Freezing one spin at a time: a lower bound for a 12-site piece of the triangular lattice in the Hubbard model

The sites, with one orbital each, lie on a triangular grid:

   1   2   3       4
 5       6   7   8   9  10
              11      12

The 16 nearest-neighbour bonds are 1–2–3, 6–7–8–9–10, 1–5, 2–6, 3–6, 3–7, 4–8, 4–9, 7–11, 8–11, 9–12 and 10–12. The Hamiltonian is H = −t Σ hᵢⱼ + U Σ nᵢ↑nᵢ↓, where hᵢⱼ = Σσ (c†ᵢσ cⱼσ + h.c.) hops along a bond. Here t = −1 and U = 2, so energies are in units of |t|.

We bound E₀, the lowest energy of this finite lattice model with 12 electrons, from below using only 12×12 matrices.

Bounds are rounded outwards (lower ones down, upper ones up), unless marked “about”. Gaps and percentages come from the printed numbers.

The one-electron levels are −2.049, −1.678, −1.354, −1.227, −1 (twice), −0.364, 0.441, 1.065, 1.611, 2.486 and 3.067, so 12 free electrons close a shell below a gap of 0.636. Minimizing the one-body part and the interaction separately gives about −16.62. From above, the best determinant found, with Sᶻ = 1, gives −10.331 and a Lanczos vector of spin 0 over 853,776 determinants gives E₀ ≤ −11.016, a correlation energy of 0.685.

Every multiplet has a state with six electrons of each spin. Write H = H↑ + H↓, where H↑ has the up spins' one-body terms and half of the interaction. The down electrons don't move in H↑ (a Falicov–Kimball model), so its minimum is found by freezing them on six sites, raising those by 1, and filling the lowest six levels. H↓ has the same minimum. There are 924 patterns, in 490 symmetry classes, and all were bounded in interval arithmetic in 0.03 s. These are the lowest eight and the highest two. A bond is cut if just one of its ends holds a frozen electron.

frozen on | equivalent patterns | bonds cut | moving electrons there | energy ≥
{2, 4, 5, 7, 10, 11} | 2 | 12 | 1.84 | −6.1212
{1, 2, 4, 5, 10, 11} | 2 | 8 | 1.96 | −6.1103
{1, 2, 4, 5, 7, 11} | 1 | 8 | 2.04 | −6.0941
{2, 3, 4, 5, 10, 11} | 4 | 11 | 1.87 | −6.0630
{1, 2, 3, 4, 5, 11} | 2 | 7 | 2.03 | −6.0613
{2, 4, 5, 7, 9, 11} | 1 | 12 | 1.94 | −6.0562
{1, 2, 4, 5, 9, 11} | 1 | 8 | 2.05 | −6.0453
{1, 4, 5, 7, 10, 11} | 2 | 9 | 1.97 | −6.0255
{2, 3, 6, 9, 10, 12} | 1 | 5 | 2.91 | −5.1570
{3, 6, 8, 9, 10, 12} | 1 | 8 | not unique | −5.1505

With {2, 4, 5, 7, 10, 11} frozen, the filled levels are −1.697, −1.382, −1, −0.924, −0.618 and −0.501, and the next is 0.486. No pattern cuts more than its 12 bonds. Before rounding, the filled levels add up to the table's first energy, so E₀ ≥ 2×(−6.1212) = −12.2424. That closes 78% of the distance from −16.62 to the upper bound and leaves 179% of the correlation energy.

Nothing yet makes the frozen and the moving electrons share one density, as the two spins do at Sᶻ = 0 in any multiplet. Adding Σ wᵢ(nᵢ↑ − nᵢ↓) to H↑ and subtracting it from H↓ leaves H unchanged, and keeps the halves mirror images. A moving electron now pays wᵢ and a frozen one −wᵢ. The table gives mean densities per spin and site for the pattern above, each rounded on its own, and tuned values of w, with w₁ = 0.

equivalent sites | frozen | moving | trial state | w
1 | 0 | 0.65 | 0.42 | 0
2 | 1 | 0.27 | 0.36 | 0.05
3, 6 | 0 | 0.70 | 0.61 | 0.19
4 | 1 | 0.32 | 0.48 | 0.13
5 | 1 | 0.18 | 0.33 | −0.05
7 | 1 | 0.41 | 0.49 | 0.16
8 | 0 | 0.69 | 0.55 | 0.23
9 | 0 | 0.68 | 0.57 | 0.24
10, 12 | 1/2 | 0.58 | 0.57 | 0.18
11 | 1 | 0.25 | 0.44 | 0.09

lowest patterns now | bonds cut | filled levels' sum ≥ | Σw over the pattern | energy ≥
{1, 3, 4, 8, 10, 12} | 11 | −4.8568 | 0.91 | −5.7668
{3, 4, 6, 8, 9, 10} | 8 | −4.6049 | 1.16 | −5.7649
{1, 3, 4, 6, 8, 9} | 10 | −4.7844 | 0.98 | −5.7644
{1, 3, 4, 6, 8, 10} | 12 | −4.8440 | 0.92 | −5.7640
{1, 7, 8, 9, 10, 12} | 8 | −4.7738 | 0.99 | −5.7638
{2, 4, 5, 7, 8, 10} | 12 | −5.0632 | 0.7 | −5.7632

So E₀ ≥ 2×(−5.7668) = −11.5336, and the gap shrinks by 58%, to 76% of the correlation energy. For other U and electron numbers N the same steps give:

U | N | a lowest pattern at w = 0 | bonds cut | E₀ ≥ | with tuned w | E₀ ≤ (determinant)
−4 | 12 | {1, 3, 6, 8, 9, 10} | 12 | −33.187 | −32.641 | −30.505
0.5 | 12 | {1, 2, 4, 5, 7, 11} | 8 | −15.444 | −15.097 | −15.030
4 | 12 | {2, 4, 5, 7, 10, 11} | 12 | −9.187 | −8.519 | −5.891
8 | 12 | {2, 4, 5, 7, 10, 11} | 12 | −5.719 | −5.313 | −2.985
16 | 12 | {2, 4, 5, 7, 10, 11} | 12 | −3.051 | −2.905 | −1.498
2 | 6 | {3, 5, 10} | 6 | −9.842 | −9.199 | −8.663
2 | 8 | {3, 6, 10, 12} | 6 | −11.918 | −11.027 | −10.133
2 | 10 | {2, 5, 10, 11, 12} | 8 | −12.755 | −11.971 | −10.859
2 | 14 | {1, 3, 4, 8, 9, 10, 11} | 9 | −10.199 | −9.994 | −9.109
2 | 16 | {1, 2, 3, 7, 8, 9, 10, 12} | 8 | −6.728 | −6.363 | −5.705
2 | 18 | {2, 3, 6, 7, 8, 9, 10, 11, 12} | 3 | −1.880 | −1.098 | −0.696